Spin-polarized electrons in a Landau level at ν = 5/11 with V₁ and V₃ repulsion: bounds in the thermodynamic limit

Spin-polarized electrons are restricted to a Landau level of the infinite plane, at filling ν = 5/11. Pairs of relative angular momentum m have the energies V₁ = 1 and V₃ = 0.25, and the others none. The magnetic length is 1. Bound e, the least energy per particle of a translation-invariant state.

Bounds are rounded outwards (lower ones down, upper ones up). Gaps come from the printed numbers.

Uniform Hartree–Fock has e₀ = 2ν Σ V_m = 25/22. Fourier components b_G of the local filling add Σ b_G² U(G)/(2ν), where U = 4 Σ V_m L_m(G²) exp(−G²/2) = (5 − 7 G² + (3/2) G⁴ − (1/6) G⁶) exp(−G²/2). These periodic states (the crystals are triangular), averaged over translations, bound e from above. Each shows its first shells with |b_G| > 0.002, with U at the unrounded G, and r collects the other shells and the rounding.
Stripes of wave number 1.55, G ≈ 1.55, 3.10, 4.65: e₀ + (11/10)·[2·0.315²·(−1.646) + 2·0.045²·(−0.587) + 2·0.097²·(−0.023) + r] ≤ 0.774, with r ≈ −6×10⁻⁵.
Electron crystal, G ≈ 1.82, 3.15, 3.63: e₀ + (11/10)·[6·0.198²·(−1.490) + 6·0.044²·(−0.560) + 6·0.008²·(−0.285) + r] ≤ 0.744, with r ≈ −0.0002.
Two-electron bubbles, G ≈ 1.28, 2.22, 2.57: e₀ + (11/10)·[6·0.177²·(−1.408) + 6·0.031²·(−1.104) + 6·0.057²·(−0.877) + r] ≤ 0.807, with r ≈ −0.012.
Three-electron bubbles, G ≈ 1.05, 1.82, 2.10: e₀ + (11/10)·[6·0.173²·(−0.637) + 6·0.039²·(−1.490) + 6·0.060²·(−1.215) + r] ≤ 0.957, with r ≈ −0.0097.

The pair projector on m has the Fourier transform 4π L_m(q²) exp(−q²/2), with Laguerre's L_m. A positive-definite interaction costs at least its Hartree energy less its self-energy, which for that projector is ν − (−1)^m per particle. Pairs with even m don't occur, so their energies can be changed freely, and the others can be lowered. So use any pair energies w_m with w_m ≤ V_m for odd m and P(x) = Σ w_m L_m(x) ≥ 0 for x = q² ≥ 0. Then e ≥ −(6/11) Σ_even w_m + (16/11) Σ_odd w_m.
With w₀, …, w₄ = 1.86, 1, 0.563, 0.25, 0.125, Σ w_m L_m(x) = 3.798 − 3.376 x + 2.063 x²/2! − 0.75 x³/3! + 0.125 x⁴/4!. An exact root count shows P ≥ 0, with local minima of 0.00037 at q ≈ 1.73 and 0.012 at q ≈ 3.00. So e ≥ (−6/11)·2.548 + (16/11)·1.25 ≥ 0.428.

The table gives the best such bound, with w_m to six places, as more m are used. It also describes the dual optimum (uncertified): the rings where P = 0, which carry all its structure factor, and its pairs per particle in each channel, which would be 10/11 without correlations.
m ≤ | e ≥ | gap | first rings, q | pairs, m = 1, 3, … | time
0 | 0.000 | 190% | – | – | 4 ms
2 | 0.000 | 190% | – | – | 60 ms
4 | 0.428 | 81% | 1.73, 3.00 | 0.16, 1.08 | 0.2 s
6 | 0.428 | 81% | 1.73, 3.00 | 0.16, 1.08, 2.60 | 0.2 s
8 | 0.429 | 80% | 1.73, 3.00 | 0.17, 1.04, 2.59, 0.09 | 0.2 s
12 | 0.453 | 74% | 1.72, 2.44, 3.11 | 0.13, 1.29, 2.07, 0.04 | 0.2 s
20 | 0.454 | 74% | 1.71, 2.43, 3.11 | 0.14, 1.26, 2.10, 0.05 | 0.3 s
32 | 0.456 | 73% | 1.71, 2.28, 2.67 | 0.13, 1.29, 2.03, 0.09 | 0.4 s
So 0.456 ≤ e ≤ 0.744, with the lower bound from the row m ≤ 32, whose own certificate isn't printed. Gaps are shares of e₀ − 0.744 ≈ 0.392, and include the trial state's error.

Other fillings, with m ≤ 20:
ν | e ≥ | e ≤ | best state tried
1/6 | 0.000 | 0 | Laughlin 1/5 with quasiholes
1/4 | 0.000 | 0.099 | electron crystal
1/3 | 0.047 | 0.317 | electron crystal
2/5 | 0.255 | 0.545 | electron crystal
1/2 | 0.621 | 0.911 | electron crystal